Two electrons in an elliptic quantum dot

Two electrons in a trap with frequencies 1 and 1.2 have the relative Hamiltonian H = p² + ¼[x² + 1.44y²] + λ/r on ℝ², in oscillator units, with λ = 14. E₁ ≤ E₂ ≤ … are its singlet levels that are even in x and even in y.

Bounds, including ρ, are rounded outwards (lower ones down, upper ones up). Gaps come from the printed numbers.

At λ = 0, the levels (i + ½) + 1.2(j + ½), with i even and j even, begin with 1.1 at (0, 0), 3.1 at (2, 0), 3.5 at (0, 2), 5.1 at (4, 0), 5.5 at (2, 2), 5.9 at (0, 4), 7.1 at (6, 0), 7.5 at (4, 2), 7.9 at (2, 4), 8.3 at (0, 6) and 9.1 at (8, 0). The tangent 14/r ≥ 21/3.05 − 7r²/3.05³ takes 0.986867 off each squared trap frequency, leaving modes 0.1146 and 0.6732. So E₁ ≥ 7.279 from 6.8852 + 0.5 × 0.1146 + 0.5 × 0.6732 and E₂ ≥ 7.508 from 6.8852 + 2.5 × 0.1146 + 0.5 × 0.6732.

Trial functions are rᵏ cos lθ exp(−0.275r²), with θ the angle from the x axis and |l| ≤ k ≤ D, where the two lowest powers of l = 0 enter only as 1 + λr to keep ⟨H²⟩ finite. H sends rᵏ to (l² − k²)rᵏ⁻² + λrᵏ⁻¹ + (1.1k + 1.1)rᵏ + (0.0575 − 0.11 cos²θ)rᵏ⁺², and between l = 0, 2 and 4, cos²θ has diagonal 1/2, 1/2, 1/2 and couplings √(1/8) and 1/4.

Levels rise with λ, and if Eₙ₊₁ ≥ ρ, a state with mean η < ρ and variance σ² proves Eₙ ≥ η − σ²/(ρ − η). So start from E₁₁ ≥ 9.1, and raise λ while the Ritz value of E₁₀ (D = 28) stays under that.
λ | Ritz values just below η | η − σ²/(ρ − η) | from here on
1.25 | 6.66, 7.66, 7.99, 8.39 | 8.9535 − (1.5×10⁻²⁵)/(9.1 − 8.9535) | E₁₀ ≥ 8.953
2.5 | 6.62, 7.37, 8.13, 8.47 | 8.8663 − (2.1×10⁻²⁵)/(8.953 − 8.8663) | E₉ ≥ 8.866
3.25 | 6.52, 6.94, 7.76, 8.38 | 8.7451 − (7.9×10⁻²⁵)/(8.866 − 8.7451) | E₈ ≥ 8.745
4.25 | 6.19, 6.88, 7.36, 8.23 | 8.7037 − (3.9×10⁻²⁴)/(8.745 − 8.7037) | E₇ ≥ 8.703
5.25 | 5.65, 6.66, 7.23, 7.77 | 8.6727 − (1.7×10⁻²⁵)/(8.703 − 8.6727) | E₆ ≥ 8.672
7.25 | 5.60, 6.47, 7.52, 7.90 | 8.5658 − (6.5×10⁻²⁶)/(8.672 − 8.5658) | E₅ ≥ 8.565
9 | 6.31, 7.15, 8.19 | 8.4749 − (5.2×10⁻²⁶)/(8.565 − 8.4749) | E₄ ≥ 8.474
9.5 | 6.50, 7.33 | 8.3793 − (4.0×10⁻²⁶)/(8.474 − 8.3793) | E₃ ≥ 8.379
12.25 | 7.50 | 8.3377 − (1.8×10⁻²⁶)/(8.379 − 8.3377) | E₂ ≥ 8.337

At λ = 14, take ρ = 8.337. The same inequality, Temple's, now bounds E₁ from the unrounded η and σ². E₁'s gap is relative to its Coulomb shift 6.99.
D | functions | E₁ | σ² for E₁ | gap | time
4 | 8 | [6.93, 8.13] | 0.25 | 17% | 6 ms
6 | 15 | [8.074, 8.094] | 0.0046 | 0.29% | 10 ms
8 | 24 | [8.09312, 8.09329] | 3.8×10⁻⁵ | 0.0024% | 10 ms
12 | 48 | [8.093278399, 8.093278405] | 1.2×10⁻⁹ | 8.6×10⁻⁸% | 30 ms
Neither 3.1 nor 7.508 could have served as Temple's ρ for E₁. E₁'s trial state has weights 0.7262, 0.2650, 0.0087, 0.0001 in l = 0, 2, 4, 6, and under 0.0001 in each other l.